Relaxation rate of a birth–death process with pairwise autocatalysis

A count n = 0, 1, 2, … rises by one at rate b(n) = 6 + n + 0.2n(n − 1) (inflow + division + pairwise autocatalysis) and falls by one at rate d(n) = 4n + 0.5n(n − 1) (decay + pairwise competition). Bound the generator's gap Δ, with no cut-off on n.

Bounds are rounded outwards (lower ones down, upper ones up), and the constant B in Hardy's inequality is rounded up. Percentages come from the printed bounds.

For any observable f, the differences f(n+1) − f(n) decay under a tridiagonal matrix whose row n is −d(n), a(n) = b(n) + d(n+1), −b(n+1). Constants drop out, so its lowest level is Δ. A positive trial vector with successive ratios v(n) gives Chen's Barta-type bound Δ ≥ inf κ(n), κ = a(n) − d(n)/v(n−1) − b(n+1)v(n).
With v = 1, κ = 0.6n + 3, and runs 3, 3.6, 4.2, 4.8, 5.4, 6, …. Its least value is at n = 0, so Δ ≥ 3.

From π(n+1)/π(n) = b(n)/d(n+1), the equilibrium π runs 0.207, 0.311, 0.242, 0.135, 0.063, 0.026, 0.010, 0.0037, …, with median 1. Hardy's inequality gives Δ ≥ 1/(4B), where B is the largest product of a tail's probability and the resistance Σ1/(πb) between it and the median. From the unrounded π, the largest on each side are 1/b(0) = 1/6 for n = 0 and 0.240 × 0.952 for n ≥ 3. So Δ ≥ 1/(4 × 0.229) ≥ 1.09.

To force κ ≥ x, take p(n) = b(n+1)v(n) from the pivots p(n) = a(n) − x − b(n)d(n)/p(n−1):
n | b | d | a | p at x = 4, rounded down | at 4.1, up
0 | 6 | 0 | 10 | 6 | 5.9
1 | 7 | 4 | 16 | 7.33 | 7.16
2 | 8.4 | 9 | 23.4 | 9.08 | 8.75
3 | 10.2 | 15 | 32.2 | 11.3 | 10.7
4 | 12.4 | 22 | 42.4 | 14.2 | 12.9
5 | 15 | 30 | 54 | 18.3 | 15.1
6 | 18 | 39 | 67 | – | 16.5
7 | 21.4 | 49 | 81.4 | – | 13.8
8 | 25.2 | 60 | 97.2 | – | −16.4
As p(5) ≥ b(6), continue with v = 1. Then κ(6 + j) − 4 ≥ 0.6j + 2.6 ≥ 0, so Δ ≥ 4. The pivot −16.4 shows that a finite block has a level at or below 4.1, so Δ ≤ 4.1.

The same two tests, with x optimized:
pivots kept | tail v | Δ ≥ | Δ ≤ | width over the best upper bound | seconds
2 | 1 | 3.37 | 6.92 | 87% | 0.02
5 | 1 | 3.963 | 4.43 | 11% | 0.03
7 | 1 | 4.045 | 4.140 | 2.3% | 0.03
9 | 1 | 4.0598 | 4.077 | 0.42% | 0.03
11 | 1 | 4.06207 | 4.0646 | 0.062% | 0.02
14 | 1 | 4.06239 | 4.06253 | 0.0034% | 0.02
16 | 1 | 4.06240 | 4.06243 | <0.001% | 0.02

So 4.06240 ≤ Δ ≤ 4.06243, a width of under 0.001% of the upper bound. Hardy reaches 27% of that bound, and v = 1 reaches 74%. The test function n has ⟨b⟩/Var n ≈ 8.32/2.00, about 1.02 times that bound (uncertified).